Certified correlations of the spin-(1, ½) XXZ comb with a field along z

Each cell n ∈ ℤ has spins aₙ and bₙ of lengths 1 and ½ (ħ = 1), and

H = Σₙ [−(aˣₙaˣₙ₊₁ + aʸₙaʸₙ₊₁) − 0.25 aᶻₙaᶻₙ₊₁ + 0.25 (aˣₙbˣₙ + aʸₙbʸₙ) + 0.0625 aᶻₙbᶻₙ − 0.75 (aᶻₙ + bᶻₙ)].

Bound the mean of O = aˣₙaˣₙ₊₁ + aʸₙaʸₙ₊₁, averaged over n, in every ground state, and then other correlations.

Bounds, including those on probabilities, are rounded outwards (lower ones down, upper ones up). Widths and probabilities come from the printed bounds.

The spectrum of O runs from about −1.414 to about 1.414. A matrix-product state of bond dimension χ = 48 has energy at most U = −1.6177 per cell. A ground state of H is a trial state for H + tΣₙO, so if that operator's energy is at least L(t), then t⟨O⟩ ≥ L(t) − U.

For t = 0.5, that operator is the sum of the translates of

K = −0.5 (aˣ₁aˣ₂ + aʸ₁aʸ₂) − 0.25 aᶻ₁aᶻ₂ + 0.25 (aˣ₁bˣ₁ + aʸ₁bʸ₁) + 0.0625 aᶻ₁bᶻ₁ − 0.375 aᶻ₁ − 0.375 aᶻ₂ − 0.75 bᶻ₁.

The lowest sectors of K begin at −1.018 for total Sᶻ = ½, −1.262 for 3/2 and −1.34375 for 5/2. So ⟨O⟩ ≥ (−1.34375 + 1.6177)/0.5 ≥ 0.547.

For t = −1, take

K = −1.02 (aˣ₁aˣ₂ + aʸ₁aʸ₂) − 0.98 (aˣ₂aˣ₃ + aʸ₂aʸ₃) − 0.14 aᶻ₁aᶻ₂ − 0.11 aᶻ₂aᶻ₃ + 0.14 (aˣ₁bˣ₁ + aʸ₁bʸ₁) + 0.11 (aˣ₂bˣ₂ + aʸ₂bʸ₂) − 0.3 aᶻ₁bᶻ₁ + 0.3625 aᶻ₂bᶻ₂ − 0.06 aᶻ₁ − 0.51 aᶻ₂ − 0.18 aᶻ₃ − 0.3 bᶻ₁ − 0.45 bᶻ₂.

The lowest sectors of K begin at −2.543 for total Sᶻ = 0, −2.7933 for 1 and −2.7935 for 2. So ⟨O⟩ ≤ (−2.794 + 1.6177)/(−1) ≤ 1.177.

Averaged over translations, any state's density matrix on the consecutive sites a₁, b₁, a₂, b₂, a₃, b₃, a₄ (written a₁…a₄) has equal marginals on its first and last five spins. Minimizing the energy over all such matrices, at round values of t picked with hindsight from the optimization below, gives:

t | L(t) | ⟨O⟩
−2 | −3.866 | ≤ 1.125
−1 | −2.728 | ≤ 1.111
−0.5 | −2.183 | ≤ 1.131
0.1 | −1.5609 | ≥ 0.568
0.2 | −1.4765 | ≥ 0.706
0.5 | −1.344 | ≥ 0.547

With t optimized for each side, and shown rounded, the interval closes as follows. Each row rests on separate certificates, which are not printed. At infinite t, H drops out, which leaves a bound on O alone, such as an end of its spectrum. Widths are fractions of the operator's spectral range.

best cluster tried of each length, by L(0) | L(0) | best t (lower, upper) | ⟨O⟩ | width | time
a₁b₁a₂ | −1.749 | 0.413, −∞ | 0.662 to 1.415 | 27% | 0.07 s
a₁…b₂ | −1.745 | 0.413, −∞ | 0.662 to 1.415 | 27% | 0.1 s
a₁…a₃ | −1.691 | 0.21, −0.985 | 0.678 to 1.168 | 17% | 0.3 s
a₁…b₃ | −1.690 | 0.211, −0.96 | 0.684 to 1.166 | 17% | 0.5 s
a₁…a₄ | −1.650 | 0.277, −0.998 | 0.741 to 1.110 | 13% | 3 s

Without any U, a₁…a₄ allows −1.173 to 1.173; with U = −1.563 (χ = 1), 0.550 to 1.152; with U = −1.6116 (χ = 2), 0.719 to 1.116.

The same method bounds other means. The last two columns, from the density matrix that gives L(0) and from the trial state, are uncertified.

operator | spectral range | proved on a₁…a₄ | width | at L(0) | trial state
aˣₙaˣₙ₊₁ + aʸₙaʸₙ₊₁ | 2.828 | 0.741 to 1.110 | 13% | 0.966 | 0.913
aᶻₙaᶻₙ₊₁ | 2 | −0.153 to 0.256 | 20% | 0.021 | 0.063
aˣₙbˣₙ + aʸₙbʸₙ | 1.414 | −0.346 to 0.049 | 28% | −0.146 | −0.144
aᶻₙbᶻₙ | 1 | 0.076 to 0.285 | 21% | 0.181 | 0.190
aᶻₙ | 2 | 0.198 to 0.586 | 19% | 0.391 | 0.409
bᶻₙ | 1 | 0.376 to 0.5 | 12% | 0.479 | 0.478
(aᶻₙ)² | 1 | 0.420 to 0.658 | 24% | 0.538 | 0.553
bᶻₙaᶻₙ₊₁ | 1 | 0.082 to 0.285 | 20% | 0.183 | 0.193
bˣₙaˣₙ₊₁ + bʸₙaʸₙ₊₁ | 1.414 | −0.339 to 0.052 | 28% | −0.141 | −0.137

These averages over n have consequences. The term 0.0625 aᶻₙbᶻₙ has a positive mean energy, at least 0.0047. The spin aₙ has z component 0 with mean probability 34.2 to 58.0%. The signs of ⟨aᶻₙaᶻₙ₊₁⟩, ⟨aˣₙbˣₙ + aʸₙbʸₙ⟩ and ⟨bˣₙaˣₙ₊₁ + bʸₙaʸₙ₊₁⟩ stay open.